A spin-6 Bose gas with collision energies 7, 4, 1, 7, 0, 2, 6: bounds for all particle numbers

N bosons of spin f = 6 share one spatial mode, so each has 13 states. With n_F the number of pairs of total spin F = 0, 2, 4, 6, 8, 10, 12,
H = 7 n₀ + 4 n₂ + n₄ + 7 n₆ + 2 n₁₀ + 6 n₁₂.
Bound the ground-state energy E_N for every N, and the energy per pair e = lim 2E_N/N².

Bounds are rounded outwards (lower ones down, upper ones up), and the certificate's constant and x_F terms down. Gaps and percentages come from the printed numbers, and pair fractions are rounded to sum to 1.

The energy per pair is linear in the fractions x_F of pairs with each F, and any condensate bounds it from above. In one Zeeman state the x_F are squared Clebsch–Gordan coefficients, and the energies are about 6 for |6⟩, 4.087 for |5⟩, 2.963 for |4⟩, 4.378 for |3⟩, 3.549 for |2⟩, 3.784 for |1⟩ and 4.045 for |0⟩. The lowest has x = (0, 0, 0, 0, 45/133, 110/437, 66/161). Among all superpositions of two Zeeman states, the following have the two lowest interior minima. The state √p |4⟩ + √(1 − p) |−4⟩ has at most (9064/3059) p² + (9064/3059) (1 − p)² + 3.4628 p(1 − p), which is at most 2.348 at p = 1/2. The state √p |5⟩ + √(1 − p) |−2⟩ has at most (94/23) p² + 3.5489 (1 − p)² + 2.4159 p(1 − p), which is at most 2.500 at p = 0.448. Varying all 13 amplitudes gives e ≤ 2.245, with x ≈ (0.029, 0.009, 0.210, 0.017, 0.279, 0.265, 0.191).

For k = 1, …, 12, the rank-k multipole's square, N + 2 Σ R_k(F) n_F with the 6j symbol R_k(F) = 13{6 6 F; 6 6 k}, isn't negative. So G_k = Σ R_k(F) x_F ≥ −1/(N − 1), which tends to 0. Minimizing over the x_F under such conditions bounds e from below. Start from e ≥ 0 at x₈ = 1, and each time impose the violated one that gains most. Only the closest runners-up are named, and bounds come from the unrounded minima.
1. G₆ = (14212 x₀ − 1938 x₂ − 3800 x₄ + 5253 x₆ − 4710 x₈ + 5797 x₁₀ + 484 x₁₂)/14212 is −0.331 there. Imposing G₆ ≥ 0 gives e ≥ 0.896, at x₈ ≈ 0.552 and x₁₀ ≈ 0.448. In its place, G₁ (which was −0.14) would give 0.631, G₂ (which was −0.48) would give 0.569 and G₅ (which was −0.18) would give 0.286.
2. G₃ = (−308 x₀ − 184 x₂ + 19 x₄ + 140 x₆ + 58 x₈ − 132 x₁₀ + 121 x₁₂)/308 is −0.088 there. Imposing G₃ ≥ 0 gives e ≥ 1.425, at x₆ ≈ 0.104, x₈ ≈ 0.546 and x₁₀ ≈ 0.350. In its place, G₂ (which was −0.43) would give 1.318.
3. G₂ = (770 x₀ + 609 x₂ + 280 x₄ − 105 x₆ − 370 x₈ − 275 x₁₀ + 484 x₁₂)/770 is −0.402 there. Imposing G₂ ≥ 0 gives e ≥ 2.021, at x₄ ≈ 0.471, x₆ ≈ 0.144, x₈ ≈ 0.114 and x₁₀ ≈ 0.271. In its place, G₁ (which was −0.022) would give 1.459.
4. G₉ = (−9044 x₀ + 4522 x₂ − 3192 x₄ + 1505 x₆ + 2762 x₈ + 349 x₁₀ + 4 x₁₂)/9044 is −0.097 there. Imposing G₉ ≥ 0 gives e ≥ 2.172, at x₂ ≈ 0.004, x₄ ≈ 0.236, x₈ ≈ 0.225, x₁₀ ≈ 0.322 and x₁₂ ≈ 0.213. In its place, G₄ (which was −0.18) would give 2.135.
All 12 now hold. As Σ x_F = 1,
7 x₀ + 4 x₂ + x₄ + 7 x₆ + 2 x₁₀ + 6 x₁₂ ≥ 2.1718 + 5.951 G₆ + 3.24 G₃ + 3.74 G₂ + 3.233 G₉ + 1.6102 x₀ + 1.1278 x₆,
so for every N, 2.1718 N(N − 1) − 16.164 N ≤ 2E_N ≤ 2.245 N(N − 1). This certificate is rounded. The unrounded one, which isn't printed, proves the stronger 2.172.

Unrounded, the best condensate has, for k ≤ 8, G₁ ≈ 0, G₂ ≈ 0.0015, G₃ ≈ 0, G₄ ≈ 0.080, G₅ ≈ 0.12, G₆ ≈ 0.00011, G₇ ≈ 0.056, G₈ ≈ 0.23. With its energy rounded up to 2.245, the excess of 0.0732 over 2.1718 comes from the certificate's terms (multiplier times value in the unrounded state), led by 1.6102·0.0290 for x₀ (64%), 1.1278·0.0169 for x₆ (26%) and 3.74·0.00153 for G₂ (8%). The other 2% is rounding and smaller terms.

Any q of the bosons have at least the q-particle ground energy, so that energy per pair also bounds e. It can be taken for the plain H, or after subtracting the best multiples of the G_k.
q | levels | e ≥, plain | e ≥, with G_k | gap | time
2 | 7 | 0.000 | 2.172 | 5.8% | 2 ms
3 | 25 | 0.883 | 2.172 | 5.8% | 0.2 s
4 | 86 | 1.323 | 2.173 | 5.7% | 0.6 s
6 | 676 | 1.592 | 2.180 | 5.2% | 3 s
Gaps are shares of 319/91 − 2.245, the gain over the mean pair energy. So 2.180 ≤ e ≤ 2.245, with the lower bound from the row q = 6, whose own certificate isn't printed. With the energy capped at that upper bound, the linear program proves that the optimal condensate has x₀ ≤ 0.046 and a spin per boson, √(42 G₁), of at most 2.04.

At finite N, the bounds on E_N are:
N | ≥ (same certificate) | ≥ (linear program at this N) | ≤ (diagonalization) | ≤ (condensate)
4 | −19.3 | 1.0 | 8.0 | 13.5
5 | −18.7 | 4.7 | 14.4 | 22.5
6 | −16.0 | 11.6 | 23.9 | 33.7
8 | −3.9 | 31.5 | 49.6 | 62.9
9 | 5.4 | 44.5 | 65.3 | 80.9